A lower bound worked in full for HAsNH, (4e, 4o)

The model geometry is planar Cs, with these bond lengths in Å: As–N 1.71; N–H1 1.03; As–H2 1.54. Angles: H1–N–As 107°, H2–As–N 97°. Dihedral: H1–N–As–H2 180°. H is the Coulomb Hamiltonian of 4 electrons in the 4 natural orbitals of a ¹A′ CASSCF/cc-pVDZ solution, with 19 inner orbitals (15 a′, 4 a″) kept full.

Orbitals (Cs labels; main atomic weights):
1 (a′): σ(As–H2); H2 1s 50%, As 4p 46%
2 (a″): π(As–N); N 2p 53%, As 4p 46%
3 (a″): π*(As–N); As 4p 54%, N 2p 46%
4 (a′): σ*(As–H2); H2 1s 46%, As 4p 43%

With E_pq = Σ_σ a†_pσ a_qσ, and leaving out the constant energy of the nuclei and inner orbitals, H = Σ h_pq E_pq + ½ Σ (pq|rs)(E_pq E_rs − δ_qr E_ps). The integrals below, rounded to whole millihartrees (mEh), define this finite model, whose lower bounds say nothing about the continuum. Those not related to them by permutation symmetry are zero.
h₁₁ = −1561, h₂₂ = −1349, h₃₃ = −1155, h₄₄ = −992, h₁₄ = 32, h₂₃ = 8
(11|11) = 523, (22|22) = 419, (33|33) = 419, (44|44) = 534, (11|22) = 273, (11|33) = 284, (11|44) = 510, (22|33) = 410, (22|44) = 281, (33|44) = 292
(12|12) = 6, (13|13) = 9, (14|14) = 138, (23|23) = 141, (24|24) = 8, (34|34) = 11
(11|14) = −99, (11|23) = 43, (12|13) = 6, (12|24) = 6, (12|34) = 6, (13|24) = 6, (13|34) = 8, (14|22) = 36, (14|23) = 7, (14|33) = 37, (14|44) = −109, (22|23) = −83, (23|33) = −74, (23|44) = 46, (24|34) = 9

Enclose its lowest singlet energy E by a trial state and a certificate short enough to check.

Energy bounds are rounded outwards (lower ones down, upper ones up), and floors on eigenvalues and the certificate's constant are rounded down. Gaps come from the printed energies.

The determinant Φ with occupations |2200⟩ has E₀ = 2h₁₁ + 2h₂₂ + (11|11) + (22|22) + 4(11|22) − 2(12|12) = −3798. These orthogonal functions have its spin:
E₃₂²Φ/2, with coupling to Φ (23|23) = 141, lies −2h₂₂ + 2h₃₃ − (22|22) + (33|33) − 4(11|22) + 4(11|33) + 2(12|12) − 2(13|13) = 426 above it
E₄₁²Φ/2, with coupling to Φ (14|14) = 138, lies −2h₁₁ + 2h₄₄ − (11|11) + (44|44) − 4(11|22) + 4(22|44) + 2(12|12) − 2(24|24) = 1177 above it
E₃₁²E₄₂²Φ/4, with coupling to Φ 0
On Φ and these, H − E₀ has the lower triangle [0; 141, 426; 138, 0, 1177; 0, 138, 141, 1603]. The coefficients 1, −0.3, −0.12, 0.03 give E ≤ −3798 − 64.4877/1.1053 ≤ −3856.34. Full CI, which is numerically exact, gives E ≤ −3856.822, so the correlation energy E₀ − E is 58.822 mEh.

On 4 electrons, H is a sum over pairs of K = (h + h′)/3 + v, where h and h′ act on the pair's two electrons and v is their repulsion. A singlet has on average 3 singlet and 3 triplet pairs. Each costs at least K's lowest eigenvalue for its spin (the D condition). The normalized pair 11 has 2×(−1561)/3 + 523 = −517.7, and 12 has (−1561 − 1349)/3 + 273 ± 6. Here are K's blocks, as rounded lower triangles, each with a floor on its eigenvalues that was proved by exact elimination.
Singlet 11, 14, 22, 23, 33, 44: [−517.7; −124.9, −203.0; 6.0, 8.5, −480.3; 8.5, 12.0, −113.6, −283.7; 9.0, 11.3, 141.0, −100.9, −351.0; 138.0, −139.1, 8.0, 12.7, 11.0, −127.3] ≥ −582.7
Singlet 12, 13, 24, 34: [−691.0; 51.7, −612.3; 52.7, 13.0, −491.3; 13.0, 55.7, 57.7, −412.7] ≥ −725.9
Triplet 12, 13, 24, 34: [−703.0; 39.7, −630.3; −40.7, −1.0, −507.3; −1.0, −39.7, 39.7, −434.7] ≥ −728.3
Triplet 14: −479.0
Triplet 23: at least −565.7
So E ≥ −3×725.9 − 3×728.3 = −4362.6, a gap of 860% of the correlation energy.

Holes give the Q condition. The full shell has the Fock elements F₁₁ = −1561 + 523 + 2×273 − 6 + 2×284 − 9 + 2×510 − 138 = 943, F₂₂ = −1349 + 419 + 2×273 − 6 + 2×410 − 141 + 2×281 − 8 = 843, F₃₃ = −1155 + 419 + 2×284 − 9 + 2×410 − 141 + 2×292 − 11 = 1075, F₄₄ = −992 + 534 + 2×510 − 138 + 2×281 − 8 + 2×292 − 11 = 1551, F₁₄ = −44 and F₂₃ = 14, and the energy tr(h + F) = −645. Its 4 holes have −F for h and the same repulsion, and form 3 singlet and 3 triplet pairs.
Singlet 11, 14, 22, 23, 33, 44: [−105.7; −119.3, −183.3; 6.0, 8.5, −143.0; 8.5, 12.0, −124.0, −88.3; 9.0, 11.3, 141.0, −111.3, −297.7; 138.0, −133.4, 8.0, 12.7, 11.0, −500.0] ≥ −569.6
Singlet 12, 13, 24, 34: [−316.3; 44.3, −379.7; 56.7, 13.0, −509.0; 13.0, 59.7, 50.3, −572.3] ≥ −611.6
Triplet 12, 13, 24, 34: [−328.3; 32.3, −397.7; −44.7, −1.0, −525.0; −1.0, −43.7, 32.3, −594.3] ≥ −616.2
Triplet 14: at least −459.4
Triplet 23: at least −370.4
So E ≥ −645 − 3×611.6 − 3×616.2 = −4328.4, a gap of 802%.

Subtracting squares first does better. Let γ_pq = ⟨E_pq⟩ and Γ_pq,rs = Σ_στ ⟨a†_pσ a†_qτ a_sτ a_rσ⟩ = Γ_qp,sr = Γ_rs,pq in a real state, so that ⟨H⟩ = Σ h_pq γ_pq + ½ Σ (pr|qs) Γ_pq,rs. ‖B‖² is ⟨B†B⟩ summed over any spin components, P†_pq = a†_p↑a†_q↓ + a†_q↑a†_p↓ (one term if p = q), and σ_pq = a†_p σ a_q with Pauli's matrices.
s₁ = ‖P†₁₁ − 0.61P†₁₄ + 0.12P†₄₄‖² = 1.7586 − 1.3721γ₁₁ − 0.3865γ₄₄ + 1.3664γ₁₄ + 0.5Γ₁₁,₁₁ + 0.3721Γ₁₄,₁₄ + 0.3721Γ₁₄,₄₁ + 0.0072Γ₄₄,₄₄ − 1.22Γ₁₁,₁₄ + 0.12Γ₁₁,₄₄ − 0.1464Γ₁₄,₄₄
s₂ = ‖P†₂₂ − 0.78P†₂₃ + 0.3P†₃₃‖² = 2.3068 − 1.6084γ₂₂ − 0.6984γ₃₃ + 2.028γ₂₃ + 0.5Γ₂₂,₂₂ + 0.6084Γ₂₃,₂₃ + 0.6084Γ₂₃,₃₂ + 0.045Γ₃₃,₃₃ − 1.56Γ₂₂,₂₃ + 0.3Γ₂₂,₃₃ − 0.468Γ₂₃,₃₃
s₃ = ‖σ₁₄ − 0.12σ₄₁ − 0.02σ₃₂‖² = 0.0432γ₁₁ + 0.0012γ₂₂ + 3γ₄₄ − 2.0288Γ₁₄,₁₄ − 1.0144Γ₁₄,₄₁ − 0.0008Γ₂₃,₂₃ − 0.0004Γ₂₃,₃₂ + 0.72Γ₁₁,₄₄ + 0.08Γ₁₂,₃₄ + 0.04Γ₁₂,₄₃ − 0.0096Γ₁₃,₂₄ − 0.0048Γ₁₃,₄₂
s₄ = ‖P†₂₂ + 0.31P†₃₃ + 0.03P†₁₁‖² = 1.097 − 0.0009γ₁₁ − γ₂₂ − 0.0961γ₃₃ + 0.00045Γ₁₁,₁₁ + 0.5Γ₂₂,₂₂ + 0.04805Γ₃₃,₃₃ + 0.03Γ₁₁,₂₂ + 0.0093Γ₁₁,₃₃ + 0.31Γ₂₂,₃₃
s₅ = ‖P†₁₂ + 0.99P†₁₃ + 0.36P†₂₄‖² = 4.2194 − 1.9801γ₁₁ − 1.1296γ₂₂ − 0.9801γ₃₃ − 0.1296γ₄₄ − 0.72γ₁₄ − 1.98γ₂₃ + Γ₁₂,₁₂ + Γ₁₂,₂₁ + 0.9801Γ₁₃,₁₃ + 0.9801Γ₁₃,₃₁ + 0.1296Γ₂₄,₂₄ + 0.1296Γ₂₄,₄₂ + 1.98Γ₁₂,₁₃ + 0.72Γ₁₂,₂₄ + 1.98Γ₁₂,₃₁ + 0.72Γ₁₂,₄₂ + 0.7128Γ₁₃,₂₄ + 0.7128Γ₁₃,₄₂
s₆ = ‖P†₁₃ − 0.92P†₁₂ − 0.2P†₂₄‖² = 3.7728 − 1.8464γ₁₁ − 0.8864γ₂₂ − γ₃₃ − 0.04γ₄₄ − 0.368γ₁₄ + 1.84γ₂₃ + 0.8464Γ₁₂,₁₂ + 0.8464Γ₁₂,₂₁ + Γ₁₃,₁₃ + Γ₁₃,₃₁ + 0.04Γ₂₄,₂₄ + 0.04Γ₂₄,₄₂ − 1.84Γ₁₂,₁₃ + 0.368Γ₁₂,₂₄ − 1.84Γ₁₂,₃₁ + 0.368Γ₁₂,₄₂ − 0.4Γ₁₃,₂₄ − 0.4Γ₁₃,₄₂
s₇ = ‖E₁₄ + 0.12E₄₁ + 0.05E₃₂‖² = 0.0144γ₁₁ + 0.0025γ₂₂ + γ₄₄ + 1.0144Γ₁₄,₄₁ + 0.0025Γ₂₃,₃₂ + 0.24Γ₁₁,₄₄ + 0.1Γ₁₂,₄₃ + 0.012Γ₁₃,₄₂

In ⟨H⟩ − 185.9s₁ − 122.6s₂ − 105s₃ − 113.2s₄ − 11s₅ − 6s₆ − 62s₇, these coefficients change:
constant: −1.7586×185.9 − 2.3068×122.6 − 1.097×113.2 − 4.2194×11 − 3.7728×6 ≥ −802.97
γ₁₁: −1561 + 1.3721×185.9 − 0.0432×105 + 0.0009×113.2 + 1.9801×11 + 1.8464×6 − 0.0144×62 ≈ −1278.39
γ₂₂: −1349 + 1.6084×122.6 − 0.0012×105 + 113.2 + 1.1296×11 + 0.8864×6 − 0.0025×62 ≈ −1021.15
γ₃₃: −1155 + 0.6984×122.6 + 0.0961×113.2 + 0.9801×11 + 6 ≈ −1041.72
γ₄₄: −992 + 0.3865×185.9 − 3×105 + 0.1296×11 + 0.04×6 − 62 ≈ −1295.48
γ₁₄: 64 − 1.3664×185.9 + 0.72×11 + 0.368×6 ≈ −179.89
γ₂₃: 16 − 2.028×122.6 + 1.98×11 − 1.84×6 ≈ −221.89
Γ₁₁,₁₁: 261.5 − 0.5×185.9 − 0.00045×113.2 ≈ 168.5
Γ₁₂,₁₂: 273 − 11 − 0.8464×6 ≈ 256.92
Γ₁₂,₂₁: 6 − 11 − 0.8464×6 ≈ −10.08
Γ₁₃,₁₃: 284 − 0.9801×11 − 6 ≈ 267.22
Γ₁₃,₃₁: 9 − 0.9801×11 − 6 ≈ −7.78
Γ₁₄,₁₄: 510 − 0.3721×185.9 + 2.0288×105 ≈ 653.85
Γ₁₄,₄₁: 138 − 0.3721×185.9 + 1.0144×105 − 1.0144×62 ≈ 112.45
Γ₂₂,₂₂: 209.5 − 0.5×122.6 − 0.5×113.2 = 91.6
Γ₂₃,₂₃: 410 − 0.6084×122.6 + 0.0008×105 ≈ 335.49
Γ₂₃,₃₂: 141 − 0.6084×122.6 + 0.0004×105 − 0.0025×62 ≈ 66.3
Γ₂₄,₂₄: 281 − 0.1296×11 − 0.04×6 ≈ 279.33
Γ₂₄,₄₂: 8 − 0.1296×11 − 0.04×6 ≈ 6.33
Γ₃₃,₃₃: 209.5 − 0.045×122.6 − 0.04805×113.2 ≈ 198.54
Γ₄₄,₄₄: 267 − 0.0072×185.9 ≈ 265.66
Γ₁₁,₁₄: −198 + 1.22×185.9 ≈ 28.8
Γ₁₁,₂₂: 6 − 0.03×113.2 ≈ 2.6
Γ₁₁,₃₃: 9 − 0.0093×113.2 ≈ 7.95
Γ₁₁,₄₄: 138 − 0.12×185.9 − 0.72×105 − 0.24×62 ≈ 25.21
Γ₁₂,₁₃: 86 − 1.98×11 + 1.84×6 = 75.26
Γ₁₂,₂₄: 12 − 0.72×11 − 0.368×6 ≈ 1.87
Γ₁₂,₃₁: 12 − 1.98×11 + 1.84×6 = 1.26
Γ₁₂,₃₄: 12 − 0.08×105 = 3.6
Γ₁₂,₄₂: 72 − 0.72×11 − 0.368×6 ≈ 61.87
Γ₁₂,₄₃: 14 − 0.04×105 − 0.1×62 = 3.6
Γ₁₃,₂₄: 12 + 0.0096×105 − 0.7128×11 + 0.4×6 ≈ 7.57
Γ₁₃,₄₂: 14 + 0.0048×105 − 0.7128×11 + 0.4×6 − 0.012×62 ≈ 8.32
Γ₁₄,₄₄: −218 + 0.1464×185.9 ≈ −190.78
Γ₂₂,₂₃: −166 + 1.56×122.6 ≈ 25.26
Γ₂₂,₃₃: 141 − 0.3×122.6 − 0.31×113.2 ≈ 69.13
Γ₂₃,₃₃: −148 + 0.468×122.6 ≈ −90.62
Sharing each, unrounded, among its equal moments gives new integrals, and a new K.
Singlet 11, 14, 22, 23, 33, 44: [−515.26; −22.04, −91.66; 2.60, 8.49, −497.56; 8.49, 12.00, −34.44, −285.83; 7.95, 11.31, 69.13, −116.38, −297.39; 25.21, −177.30, 8.00, 12.73, 11.00, −332.33] ≥ −519.98
Singlet 12, 13, 24, 34: [−519.67; 1.28, −513.93; 1.89, 7.94, −486.54; 3.60, 15.02, 18.02, −476.07] ≥ −519.98
Triplet 12, 13, 24, 34: [−499.51; 0.02, −498.37; −0.02, −0.38, −499.21; 0, 0.98, 0.02, −498.07] ≥ −499.53
Triplet 14: at least −316.56
Triplet 23: at least −418.43
So E ≥ −802.97 − 3×519.98 − 3×499.53 = −3861.50, a gap of 8.0%, and with the short trial state −3861.50 ≤ E ≤ −3856.34.

What each square buys, with the weights optimized afresh each time:
square | E ≥ with those up to it | E ≥ with all but it
s₁ | −4059 | −4039.2
s₂ | −3935.9 | −4033.8
s₃ | −3904.7 | −3884.8
s₄ | −3888.3 | −3902.4
s₅ | −3875.8 | −3882.2
s₆ | −3864.9 | −3873.9
s₇ | −3861.5 | −3864.9

A semidefinite program over all squares of aa, a†a† and a†a (DQG) certifies −3857.447 (a gap of 1.1%, in 0.02 s). Adding T1 and T2′, the sums of two squares of cubic operators whose three-electron terms cancel, gives −3856.823 (within 0.002 mEh).